A spin-1 Coulomb problem with Rashba coupling

In effective atomic units, H = ½p² + 3(S_xp_y − S_yp_x) − 1/r, with spin-1 matrices S. Enclose E, the lowest level with J_z = L_z + S_z = 2, in the 2D continuum.

Bounds are rounded outwards (lower ones down, upper ones up), and each ε up to which W ≥ 0 is proved is rounded down. Gaps and percentages come from the printed numbers.

Without the attraction, H₀ has the lowest band ½p² − √((3p_y)² + (3p_x)²). Its minimum is at |p| = 3, where the energy is E₀ = −3²/2 = −4.5.

Absorbing the coupling into a matrix gauge field costs at most (9 + 9)/2, so the diamagnetic inequality gives E ≥ −2 − 9 = −11. Giving 0.09p² to the attraction puts its lowest level in this sector, n = 3/2, at −(2/9)/0.18. Then the band of H₀ − 0.09p² starts at −3²/1.64 = −225/41. Together, E ≥ −6.723. From above, the trial function r e^(−λr) with n, m, spin = 3/2, 1, +1 has ⟨H⟩ = 0.5λ² − (2/3)λ, and λ = 0.67 gives E ≤ −0.222.

To prove E ≥ ε, show that H − ε has no negative eigenvalue. For a share t of the kinetic energy, write H − ε = [t(p² + λ²)/2 − 1/r] + W. The bracket is diagonal in the Sturmians, which are Coulomb functions with the common exponent λ and ⟨1/r⟩ = 1. Its entries are tλn − 1, with n = radial nodes + |m| + ½, so only the first few are negative. If W ≥ 0, then W ≥ WP(PWP)⁻¹PW for any projector P (Aronszajn), and with P on a few Sturmians that leaves a finite matrix. For one function φ, with w = ⟨s, Wφ⟩ on each Sturmian s, the determinant changes sign, so that one negative eigenvalue is lifted, if ⟨φ, Wφ⟩ + Σw²/(tλn − 1) < 0. Sturmians left out of a table have w = 0.

Take t = 0.14, λ = 3.5 and ε = −6.1. Then the band of H₀ − 0.07p² starts at −3²/1.72 = −225/43. That is at least ε + tλ²/2 = −5.2425, so W ≥ 0. For the single Sturmian φ with n, m, spin = 3/2, 1, +1,
  Wφ = [4.515/r − 0.025 + 3(S_xp_y − S_yp_x)]φ.
The table has each operator's element between s and φ at λ = 1. By scaling, w is their sum with the weights −0.025/3.5 ≈ −0.0071429 and 3, plus 4.515 for s = φ.
s (n, m, spin) | overlap | S_xp_y − S_yp_x | w | tλn − 1 | w²/(tλn − 1)
3/2, 1, +1 | 3/2 | 0 | 4.504 | −0.265 | −76.55
5/2, 1, +1 | −√3/2 | 0 | 0.006186 | 0.225 | 1.7e-4
5/2, 2, 0 | 0 | √6/2 | 3.674 | 0.225 | 59.99
The last column and ⟨φ, Wφ⟩ = 4.504 add up to −12 < 0. That lifts the bracket's only negative entry, so E ≥ −6.1.

Now P takes all Sturmians with n ≤ N. The upper bound is Rayleigh–Ritz's in the same shells, with its own λ, and both are checked in interval arithmetic.
N | functions | λ | t | lower | upper | gap/binding | seconds, given λ
3/2 | 1 | 3.5 | 0.14 | −6.10 | −0.2 | 5.7 | 0.008
5/2 | 3 | 3.5 | 0.12 | −5.85 | −2.9 | 2.9 | 0.008
7/2 | 6 | 3.5 | 0.106 | −5.71 | −5.15 | 0.54 | 0.009
11/2 | 12 | 3.5 | 0.097 | −5.579 | −5.464 | 0.11 | 0.008
15/2 | 18 | 3.5 | 0.094 | −5.546 | −5.520 | 0.025 | 0.008
21/2 | 27 | 3.5 | 0.093 | −5.5359 | −5.5334 | 0.0024 | 0.008
29/2 | 39 | 3.5 | 0.093 | −5.534838 | −5.534749 | 8.6e-5 | 0.009
41/2 | 57 | 3.5 | 0.093 | −5.53480114 | −5.53480059 | 5.3e-7 | 0.01
The binding energy obeys 1.03480059 ≤ E₀ − E ≤ 1.03480114, and relative gaps use its lower end. The earlier lower bounds fall short of the best upper one by 528% (diamagnetic inequality), 115% (shared kinetic energy) and 55% (one-function projection).

Perturbation theory from −2/9 adds −9 (|m| = 2) at second order. Its total, −9.22, is below the best lower bound by 356% of the binding energy.

At N = 29/2 and λ = 3.5, a small t leaves more Sturmians with tλn < 1, and a large t makes W ≥ 0 fail sooner:
t | 1/(tλ) | W ≥ 0 is proved up to ε = | lower
0.009 | 31.7 | −4.596 | none found
0.02 | 14.3 | −4.715 | −5.557
0.05 | 5.71 | −5.044 | −5.53507
0.093 | 3.07 | −5.532 | −5.534838
0.18 | 1.59 | −6.591 | −6.60

The best Ritz function's moments (uncertified), with the first trial's in brackets, are ⟨1/r⟩ ≈ 1.30 (0.447), ⟨r⟩ ≈ 0.954 (2.99), ⟨S_xp_y − S_yp_x⟩ ≈ −3.26 (0) and ⟨S_z⟩ ≈ 0.0480 (1.00). The weights of abs(m) = 1, 2 and 3 are 0.2767, 0.4946 and 0.2287.

Other levels, bounded the same way:
sector | level | lower | upper | level − E ≥ | ≤
J_z = 0 | 1 | −8.1872 | −8.1871 | −2.6524 | −2.6522
J_z = 1 | 1 | −7.1165 | −7.1163 | −1.5817 | −1.5814

Varying a factor on the coupling:
factor | E₀ | binding at least | at most
0.3 | −0.405 | 0.4433 | 0.4434
0.7 | −2.205 | 0.7957 | 0.7958
1 | −4.5 | 1.0348 | 1.0349
1.4 | −8.82 | 1.3275 | 1.3276